Exactly solvable pieces for the spin-1/2 Heisenberg model on a six-coordinated hexagonal net, J = (1/2, 1/4, 1)

Spins 1/2 sit on an infinite six-coordinated hexagonal net. Its 3D cell has six sites (A1 to A6), and A2(0,0,1) is A2 shifted by (0,0,1) cells. Each cell's 18 bonds form three symmetry classes:
class 1, J₁ = 1/2: A1–A2(0,0,1), A1–A4, A2–A3, A3–A5, A4–A6, A5–A6(0,0,1) (making chains)
class 2, J₂ = 1/4: A1–A3(1,0,1), A1–A6(0,−1,0), A2–A4(−1,−1,−1), A2–A5(0,−1,0), A3–A6(−1,−1,1), A4–A5(1,0,−1) (making chains)
class 3, J₃ = 1: A1–A2, A1–A4(0,0,1), A2–A3(0,0,−1), A3–A5(0,0,−1), A4–A6(0,0,1), A5–A6 (making chains)
H = Σ J Sᵢ·Sⱼ counts each bond once, with ħ = 1. Bound the ground-state energy per site, e.

Decimal bounds are rounded outwards (lower ones down, upper ones up). Gaps and percentages come from the printed numbers.

Let cₖ be the mean of ⟨S·S⟩ over class k. The classes have 1, 1 and 1 bonds per site, so e = (1/2)c₁ + (1/4)c₂ + c₃. An operator inequality on a small piece, averaged over its symmetry copies, constrains c₁, c₂ and c₃ in any state. Minimizing e under such constraints gives a lower bound. A piece's sites are numbered as listed, and a sum of spins shares its letter with its quantum number.

Single bonds allow −3/4 ≤ c₁, c₂, c₃ ≤ 1/4, so e ≥ −21/16, with the optimum c = (−3/4, −3/4, −3/4).

Stars.
(a) On the three-arm star {A1, A2, A4(0,0,1), A6(0,−1,0)}, K = S₂+S₃+S₄ and T = S₁+K give S₁·K = (1/2)T(T+1) − (1/2)K(K+1) − 3/8, with minimum −5/4 at (K, T) = (3/2, 1) (next −3/4 at (1/2, 0), then 1/4 at (1/2, 1)). Its bonds 1–4 (class 2) and 1–2, 1–3 (class 3) give c₂ + 2c₃ ≥ −5/4, which the last optimum's −9/4 violates.
(b) On the four-arm star {A1, A2, A4, A2(0,0,1), A4(0,0,1)}, K = S₂+S₃+S₄+S₅ and T = S₁+K give S₁·K = (1/2)T(T+1) − (1/2)K(K+1) − 3/8, with minimum −3/2 at (K, T) = (2, 3/2) (next −1 at (1, 1/2), then 0 at (0, 1/2)). Its bonds 1–3, 1–4 (class 1) and 1–2, 1–5 (class 3) give 2c₁ + 2c₃ ≥ −3/2, which the last optimum's −3 violates.
By (a) and (b), e = (1/4)(c₂ + 2c₃) + (1/4)(2c₁ + 2c₃) ≥ −5/16 − 3/8 = −11/16, now at c = (−1/4, −1/4, −1/2).

Complete multipartite pieces.
(c) On the square {A1, A3, A2, A2(0,0,1)} (opposite corners first), K = S₁+S₂, L = S₃+S₄ and T = K+L give K·L = (1/2)T(T+1) − (1/2)L(L+1) − (1/2)K(K+1), with minimum −2 at (K, L, T) = (1, 1, 0) (next −1 at (1, 1, 1)). Its bonds 1–4, 2–3 (class 1) and 1–3, 2–4 (class 3) give 2c₁ + 2c₃ ≥ −2, which the last optimum's −3/2 satisfies.
They gain nothing, as c = (−1/4, −1/4, −1/2) still satisfies both inequalities kept for these pieces. The other is 2c₂ + 2c₃ ≥ −2, from equal weights on the square {A1, A5(1,0,0), A4(0,0,1), A3(1,0,1)} (opposite corners first).

Trial states give upper bounds.
Point the spins in a plane, with A1 at 0°, A2 at 180°, A3 at 0°, A4 at 180°, A5 at 180°, A6 at 0°, and turn them by 120°, 120° and 0° per cell along the three axes. Then c₁ = (1/4)cos 180°, c₂ = (1/4)cos 120° and c₃ = (1/4)cos 180°, so e ≤ −13/32 = −0.40625.
Put A2, A4 and A5 down and A1, A3 and A6 up, reversing with each step along the second axis. Then 6 of 6, 4 of 6 and 6 of 6 bonds are antiparallel, so c = (−1/4, −1/12, −1/4) and e ≤ −19/48 < −0.3958.
On each antiparallel bond of class 3, with i up and j down, now apply exp(−2iθ SˣᵢSʸⱼ), and write s = sin θ, u = cos θ. These gates commute, and a partner of spin S shortens a site's mean spin by u^(2S). Summing 2S over a site's partners gives m = 2. With g = uᵐ⁻¹, a gated bond's ⟨S·S⟩ is multiplied by gᵢgⱼ + s(gᵢ + gⱼ), and any other's by u^(2S) for each partner that its ends don't share:
  c₁ = −(1/4)u⁴
  c₂ = −(1/12)u⁴
  c₃ = −(1/4)u² − (1/2)su
At s = 0.38, c ≈ (−0.18301, −0.06100, −0.38965) and e ≤ −0.4964.
Or isolate the bonds {A1, A2}, {A3, A5(0,0,−1)} and {A4, A6(0,0,1)}, repeated in every cell. Rotation-averaged ground states make all other bonds vanish. So e ≤ (−3 × 3/4)/6 = −3/8 = −0.375.

Each row keeps the pieces above it, except in the last column. Gaps run from the exact fractions above to the −0.4964 of the gated state, relative to its magnitude.
pieces added | inequalities kept for these pieces (the strongest for each left side) | e ≥ | gap | e ≥ from these and single bonds
single bonds | 6 | −1.3125 | 164% | −1.3125
stars | 16 | −0.6875 | 38% | −0.6875
complete multipartite pieces | 2 | −0.6875 | 38% | −0.9375
The last column also rests on:
  for complete multipartite pieces, e = (1/4)c₃ + (1/4)(2c₁ + 2c₃) + (1/8)(2c₂ + 2c₃) ≥ −3/16 − 1/2 − 1/4 = −15/16
Of the inequalities kept in all rows together, 14 aren't printed above, as no bound in the table needs them.

So −0.6875 ≤ e ≤ −0.4964. The gated state leaves slack 0.4097 in (a) and 0.3547 in (b). Multiplied by 1/4 and 1/4, that is 54% and 46% of the gap of 0.1911. With e ≤ −0.4964, single bonds and the lettered inequalities force c₃ ≤ 0.067.

Varying J₂ alone also uses:
  c₁ + 2c₃ ≥ −5/4, from equal weights on the three-arm star {A1, A2, A4, A4(0,0,1)}
  c₁ + 2c₂ ≥ −5/4, from equal weights on the three-arm star {A1, A4, A6(0,−1,0), A3(1,0,1)}
  2c₂ + 2c₃ ≥ −3/2, from equal weights on the four-arm star {A1, A2, A4(0,0,1), A6(0,−1,0), A3(1,0,1)}
  2c₁ + 2c₂ + 2c₃ ≥ −2, from equal weights on the six-arm star {A1, A2, A4, A2(0,0,1), A4(0,0,1), A6(0,−1,0), A3(1,0,1)}
The bound is then a broken line:
J₂ | optimal c | e ≥
0 to 1 | (−1/4, −1/4, −1/2) | −5/8 − (1/4)J₂
1 to 2 | (−1/4, −1/2, −1/4) | −3/8 − (1/2)J₂